Density-matrix conditions for an open sawtooth chain of 5 triangles in the Hubbard model

The 11 sites have one orbital each, and the 15 bonds are 1–2–3–4–5–6, 1–7, 2–7, 2–8, 3–8, 3–9, 4–9, 4–10, 5–10, 5–11 and 6–11. The Hamiltonian is H = −t Σ hᵢⱼ + U Σ nᵢ↑nᵢ↓, where hᵢⱼ = Σσ (c†ᵢσ cⱼσ + h.c.) hops along a bond. Here t = −1 and U = 3, so energies are in units of |t|.

We bound E₀, the lowest energy of this finite lattice model with 12 electrons and any spin, by minimizing ⟨H⟩ under conditions that every two-electron density matrix obeys. The dual solutions are verified in interval arithmetic.

Bounds are rounded outwards (lower ones down, upper ones up). Gaps, gains and their percentages come from the printed numbers.

The one-electron levels are −1.872, −1.594, −1.370, −1.265, −1 (twice), 0.201, 0.797, 1.631, 2.446 and 3.027, so 12 free electrons close a shell below a gap of 1.201. The best determinant found, which breaks spin symmetry with |n↑ − n↓| up to 0.46, gives E₀ ≤ −6.330 and a Lanczos vector of spin 0 over 213,444 determinants gives E₀ ≤ −7.750, a correlation energy of 1.420.

Averaged over spin rotations and the eight permutations of the sites that preserve H, the one- and two-electron density matrices have 1046 distinct entries, which fix ⟨H⟩ and are tied by ⟨Σnᵢ⟩ = 12 and ⟨c†c(Σnᵢ − 12)⟩ = 0. Condition D asks for ⟨A†A⟩ ≥ 0 for every combination A of products cc, which gives blocks of 66 singlet and 55 triplet pairs. Alone, it lets all 66 electron pairs take the ground state of two electrons with the one-body terms divided by 11. That energy is at least −0.3075 for a singlet and −0.3151 for a triplet, so E₀ ≥ 66×(−0.3151) = −20.7966. This puts 6.00 electrons in one orbital.

Q does the same for c†c†, and G for c†c less a constant, with 121 charge and 121 spin operators. T1 and T2 ask for ⟨A†A + AA†⟩ ≥ 0 with A made of ccc or of c†cc, in which three-electron terms cancel. Here their terms lie on at most two sites or on one of the 21 connected triples. Symmetry splits the blocks further.

conditions | largest block | seconds | E₀ ≥ | gap/correlation energy
DQ | 27 | 1.2 | −10.203 | 173%
DG | 43 | 2.2 | −8.204 | 32%
DQG | 43 | 2.5 | −8.100 | 25%
DQG + T1 | 54 | 3.3 | −7.968 | 15%
DQG + T2 terms within a bond | 43 | 2.5 | −8.085 | 24%
DQG + T2 terms on any two sites | 119 | 4.0 | −7.959 | 15%
DQG + T1 + T2 | 167 | 7.9 | −7.835 | 6.0%

The optima found violate the missing conditions by these lowest eigenvalues, for A with a unit vector of coefficients over distinct products of spin orbitals.

optimum | Q (singlet, triplet) | G (charge, spin) | T1 (spin ½, 3/2) | T2 (spin ½, 3/2)
D | −5.0, −2.0 | −30, −8.0 | −4.7, −1.8 | −25, −6.4
DQ | imposed | −0.36, −0.43 | −0.099, −0.044 | −0.50, −0.44
DG | −0.071, −0.016 | imposed | −0.041, −0.017 | −0.049, −0.023
DQG | imposed | imposed | −0.018, −0.0090 | −0.036, −0.019
DQG + T1 | imposed | imposed | imposed | −0.014, −0.011

A most violated T2 operator at the DQG optimum has 0.2%, 64.5% and 35.3% of its weight on one, two and three sites. Of the 0.265 that T1 and T2 gain together, T1 alone brings 50% and T2 within bonds 6%. Taking one block out of DQG lowers its unrounded bound by 0.307 for G's spin block, 0.094 for D's singlets, 0.080 for Q's singlets, 0.076 for G's charge block and 0.002 for Q's triplets, and by under 0.001 for D's triplets. Some of the uncertified optimal moments compare with the symmetry-averaged trial state's as follows.

moment | DQ | DQG | all five | trial state
⟨n₁⟩ | 1.122 | 1.129 | 1.121 | 1.122
⟨n₂⟩ | 1.114 | 1.133 | 1.137 | 1.139
⟨n₃⟩ | 1.095 | 1.096 | 1.107 | 1.112
⟨n₈⟩ | 1.036 | 1.016 | 1.018 | 1.012
⟨n₉⟩ | 1.019 | 0.994 | 0.994 | 0.987
⟨n₁↑n₁↓⟩ | 0.152 | 0.208 | 0.207 | 0.210
⟨n₂↑n₂↓⟩ | 0.147 | 0.225 | 0.254 | 0.261
⟨n₃↑n₃↓⟩ | 0.139 | 0.207 | 0.239 | 0.250
⟨n₈↑n₈↓⟩ | 0.100 | 0.142 | 0.155 | 0.160
⟨n₉↑n₉↓⟩ | 0.092 | 0.129 | 0.142 | 0.148
⟨h₁₂⟩ | −0.711 | −0.759 | −0.741 | −0.724
⟨h₁₇⟩ | −1.565 | −1.442 | −1.464 | −1.498
⟨h₂₃⟩ | −0.720 | −0.758 | −0.773 | −0.768
⟨h₂₈⟩ | −1.238 | −1.155 | −1.214 | −1.256
⟨h₃₄⟩ | −0.706 | −0.733 | −0.753 | −0.759
⟨S₁·S₂⟩ | −0.172 | −0.090 | −0.069 | −0.059
⟨S₁·S₇⟩ | −0.980 | −0.419 | −0.429 | −0.441
⟨S₂·S₃⟩ | −0.197 | −0.092 | −0.072 | −0.064
⟨S₂·S₈⟩ | −0.636 | −0.257 | −0.269 | −0.274
natural occupation 5 | 1.905 | 1.850 | 1.853 | 1.871
natural occupation 6 | 1.905 | 1.850 | 1.853 | 1.871
natural occupation 7 | 0.187 | 0.283 | 0.253 | 0.178
natural occupation 8 | 0.095 | 0.160 | 0.153 | 0.149

As U varies, the first three rungs give these lower bounds.

U | best determinant | trial spin | E₀ ≤ | DQ | DG | DQG | last gap/correlation energy
−4 | −30.296 | 0 | −32.282 | −185.037 | −32.734 | −32.690 | 21%
1 | −12.885 | 0 | −13.049 | −13.642 | −13.095 | −13.086 | 23%
2 | −9.580 | 0 | −10.236 | −11.773 | −10.435 | −10.392 | 24%
4 | −3.595 | 0 | −5.564 | −8.803 | −6.333 | −6.149 | 30%
8 | 3.300 | 0 | 1.124 | −3.947 | −1.011 | −0.251 | 63%
16 | 12.774 | 0 | 10.926 | 4.689 | 5.710 | 8.892 | 110%